Torsional levels of 2-nitrofuran

Let φ be the O–N–C–O dihedral angle of 2-nitrofuran (SMILES O=[N+]([O-])c1ccco1). In cm⁻¹, on 2π-periodic functions,

H = −F d²/dφ² + V, F = 0.75, V = 1165 − 1246 cos 2φ + 81 cos 4φ.

V was fitted to MP2/def2-TZVP energies along a relaxed scan (rms error 1 cm⁻¹), and F to the inverse reduced moment of inertia; the rounded numbers define H. Let E₀ < E₁ < … be the levels whose states are even in φ and have period π. Bound the ground level E₀ and the spacings above it, and find what they prove about the shape of 2-nitrofuran. All claims are about this model, not about experiment.

Bounds, including derived ones, the tabulated min U and any figure marked "at least" or "at most", are rounded outwards (lower ones down, upper ones up). Percentages come from the printed numbers.

Between 0° and 90°, V peaks at 90° (2492.0). The well at 0° has V = 0.00000 and V″ = 3688.0000, so its harmonic quantum is √(2·0.75·3688.0000) = 74.37742 and its harmonic ground level 37.18871.

For any S(φ), Barta's inequality with exp S gives E₀ ≥ min U, where U = V − 0.75(S″ + S′²). A cosine series S makes U a polynomial in cos 2φ, whose minimum is checked by Sturm's theorem.

S = 12.3 cos 2φ gives U ≈ 938.065 − 1209.100 cos 2φ + 307.935 cos 4φ, with the minimum 36.692 at 6°.

S = 16.57925 cos 2φ − 1.04617 cos 4φ gives a U with the minima 37.18371 at 0° and 37.18375 at 10°.

S = 18.34923 cos 2φ − 1.757196 cos 4φ + 0.119706 cos 6φ gives a U with the minima 37.193289 at 4° and 37.193340 at 13°.

cosines in S | best min U found | distance to the upper bound 37.193624, relative to the zero-point energy 37.2 | time
1 | 36.69 | 1.4% | 80 ms
2 | 37.1837 | 0.027% | 100 ms
3 | 37.19328 | 0.00092% | 200 ms

Excited levels need another argument. Keep cos mφ for even m ≤ M. Within the omitted waves H ≥ 0.75m², and only the first 2 of them couple back, so a finite matrix bounds every level from below. That floor passes E₁ only from m ≈ √(185.9/0.75) = 15.7. The upper ends are Ritz values, and the results after this table use M = 48. Rows that would repeat the one above are left out.

M | E₀ | E₁ | time
8 | [−248, 57] | [75, 441] | 6 ms
16 | [−88, 38] | [38, 202] | 8 ms
24 | [37.1911, 37.1941] | [163, 187] | 7 ms
32 | [37.193623, 37.193624] | [185.94635, 185.94648] | 9 ms
40 | [37.193623, 37.193624] | [185.946435, 185.946436] | 10 ms

In this table Barta's bound with 3 cosines is passed at M = 32. The lowest harmonic level, 37.18871, is too low by at least 0.0049.

With E₁ in [185.946435, 185.946436], the spacing E₁ − E₀ is 148.75 to 148.76. The same truncation works in the other sectors, where the bounds are subtracted before rounding. Among sin mφ with even m, the lowest level is 74.386 to 74.387 above E₀. Among cos mφ with odd m, the lowest level is at most 2×10⁻⁹ above E₀. Among sin mφ with odd m, the lowest level is 74.386 to 74.387 above E₀. E₀ is about 2454.8 below the lowest peak, at 90°.

Gaps and ratios use the printed bounds unless stated. Intermediate decimals and uncertified values are each rounded from full precision.